Heisenberg square-lattice fragment of seven spins with a mode that reaches two spins

With Pauli matrices X, Y, Z, and no cut-off on the quanta, whose energy is the unit,
H = h + a†a + gV(a + a†), g = 1,
h = X₁ + X₂ + X₃ + X₄ + X₅ + X₆ + X₇ + 0.5(X₁X₂ + Y₁Y₂ + Z₁Z₂ + X₂X₃ + Y₂Y₃ + Z₂Z₃ + X₂X₅ + Y₂Y₅ + Z₂Z₅ + X₃X₄ + Y₃Y₄ + Z₃Z₄ + X₃X₆ + Y₃Y₆ + Z₃Z₆ + X₄X₅ + Y₄Y₅ + Z₄Z₅ + X₆X₇ + Y₆Y₇ + Z₆Z₇),
V = Z₄ + Z₆.
Enclose the lowest energy E.

Bounds are rounded outwards (lower ones down, upper ones up). Gaps come from the printed numbers.

h has the lowest level −7.289. With |A|² = A†A, dropping |a + gV|² leaves h − V² ≥ −10.699, where
V² = 2 + 2Z₄Z₆.
The bound ignores the commutators
C = [h, V] = −2i(Y₄ + Y₆) − i(X₃Y₄ − Y₃X₄ + X₃Y₆ − Y₃X₆ − X₄Y₅ + Y₄X₅ − X₆Y₇ + Y₆X₇),
D = [V, C] = −4(X₄ + X₆) − 2(X₃X₄ + Y₃Y₄ + X₃X₆ + Y₃Y₆ + X₄X₅ + Y₄Y₅ + X₆X₇ + Y₆Y₇),
C†C = 16 + 8X₃ + 4(X₅ + X₇) − 2(Z₃Z₄ − X₃X₅ − Y₃Y₅ + Z₃Z₆ − X₃X₇ − Y₃Y₇ + Z₄Z₅ − X₄X₆ + Z₆Z₇) + 10Y₄Y₆ + 8X₃Y₄Y₆ − 4(Y₃X₄Y₆ + Y₃Y₄X₆ + X₄Y₅Y₆ − Y₄X₅Y₆ + Y₄X₆Y₇ − Y₄Y₆X₇) − 2(X₃X₄Y₅Y₆ − X₃Y₄X₅Y₆ − Y₃X₄Y₅X₆ + Y₃Y₄X₅X₆ + X₃Y₄X₆Y₇ − X₃Y₄Y₆X₇ − Y₃X₄X₆Y₇ + Y₃X₄Y₆X₇ − X₄Y₅X₆Y₇ + X₄Y₅Y₆X₇ + Y₄X₅X₆Y₇ − Y₄X₅Y₆X₇).

Eigenstates have ⟨[H, Va]⟩ = ⟨(C − V)a − gV²⟩ = 0. Adding cg times this and its adjoint turns the square into |a + g(1 − c)V − gcC|², and leaves h − g²[(1 + c²)V² − c(1 − c)D + c²C†C]. Its lowest level, a lower bound on E for any c, is at least −10.585 at c = 0.03, −10.536 at 0.05, −10.500 at 0.1, −10.670 at 0.15 and −11.037 at 0.2 (near the best of eleven values tried, 90 ms in all). For c = 0.1 the operator is
h − 1.01V² + 0.09D − 0.01C†C = −2.18 + X₁ + X₂ + 0.92X₃ + 0.64(X₄ + X₆) + 0.96(X₅ + X₇) + 0.5(X₁X₂ + Y₁Y₂ + Z₁Z₂ + X₂X₃ + Y₂Y₃ + Z₂Z₃ + X₂X₅ + Y₂Y₅ + Z₂Z₅) + 0.32(X₃X₄ + Y₃Y₄ + X₃X₆ + Y₃Y₆ + X₄X₅ + Y₄Y₅ + X₆X₇ + Y₆Y₇) + 0.52(Z₃Z₄ + Z₃Z₆ + Z₄Z₅ + Z₆Z₇) − 0.02(X₃X₅ + Y₃Y₅ + X₃X₇ + Y₃Y₇ + X₄X₆) − 0.1Y₄Y₆ − 2.02Z₄Z₆ − 0.08X₃Y₄Y₆ + 0.04(Y₃X₄Y₆ + Y₃Y₄X₆ + X₄Y₅Y₆ − Y₄X₅Y₆ + Y₄X₆Y₇ − Y₄Y₆X₇) + 0.02(X₃X₄Y₅Y₆ − X₃Y₄X₅Y₆ − Y₃X₄Y₅X₆ + Y₃Y₄X₅X₆ + X₃Y₄X₆Y₇ − X₃Y₄Y₆X₇ − Y₃X₄X₆Y₇ + Y₃X₄Y₆X₇ − X₄Y₅X₆Y₇ + X₄Y₅Y₆X₇ + Y₄X₅X₆Y₇ − Y₄X₅Y₆X₇).

The adiabatic bound works with the coordinate q = (a + a†)/2 instead. The zero-point energy of an oscillator of frequency κ gives a†a ≥ (1 − κ²)q² − (1 − κ)/2, and what is left can be minimized at each q. The lowest level of h + 2qV is concave in q, so it lies above its chords, and its slope is at most 4 in size. At q = 0, ±0.4, …, ±2.4 it is at least −7.29, −8.409, −9.83, −11.328, −12.861, −14.415, −15.98. With κ = 0.05 the worst piece is −6.645 − 3.885q + 0.9975q² − 0.475, at q ≈ 1.947, so E ≥ −10.903. A finer and wider grid gives −10.902 at κ = 0.05, and a coherent state at q = 1.9 gives E ≤ −10.414.

Ritz gives −8.374 with 1 quantum, −9.079 with 2, −9.884 with 4, −10.377 with 8 and −10.4268429 with 16. From below, E ≥ x if every 128×128 pivot Fₙ = h + n − x − (n + 1)g²VFₙ₊₁⁻¹V is positive, where a completed square shows Fₙ ≥ n/2 for large n. With that and Ritz at 35 quanta, E is in [−10.4268500, −10.4268499] (0.9 s). Relative to the shift from h's level (≈ 3.14) the gaps are 8.7% (square), 2.3% (commutator) and 15% (adiabatic).

uncertified means | h | V² | D | C†C
lowest level at c = 0 | −7.01 | 3.69 | 4.63 | 9.69
at c = 0.1 | −6.75 | 3.87 | 2.84 | 10.11
Ritz state, with ⟨a†a⟩ ≈ 3.8 | −6.63 | 3.89 | 2.35 | 12.83

As g varies, with the lower bounds on the left:
g | square | commutator (c) | adiabatic (κ) | E | coherent state
0.25 | −7.477 | −7.437 (0.15) | −7.585 (0.65) | [−7.403, −7.402] | −7.326
0.5 | −8.067 | −7.935 (0.15) | −8.194 (0.3) | [−7.837, −7.836] | −7.770
0.75 | −9.123 | −8.932 (0.1) | −9.271 (0.1) | [−8.824, −8.823] | −8.799
1 | −10.699 | −10.500 (0.1) | −10.902 (0.05) | [−10.427, −10.426] | −10.414
1.5 | −15.467 | −15.320 (0.05) | −15.784 (0.05) | [−15.289, −15.288] | −15.285
2 | −22.346 | −22.248 (0.03) | −22.730 (0) | [−22.231, −22.230] | −22.229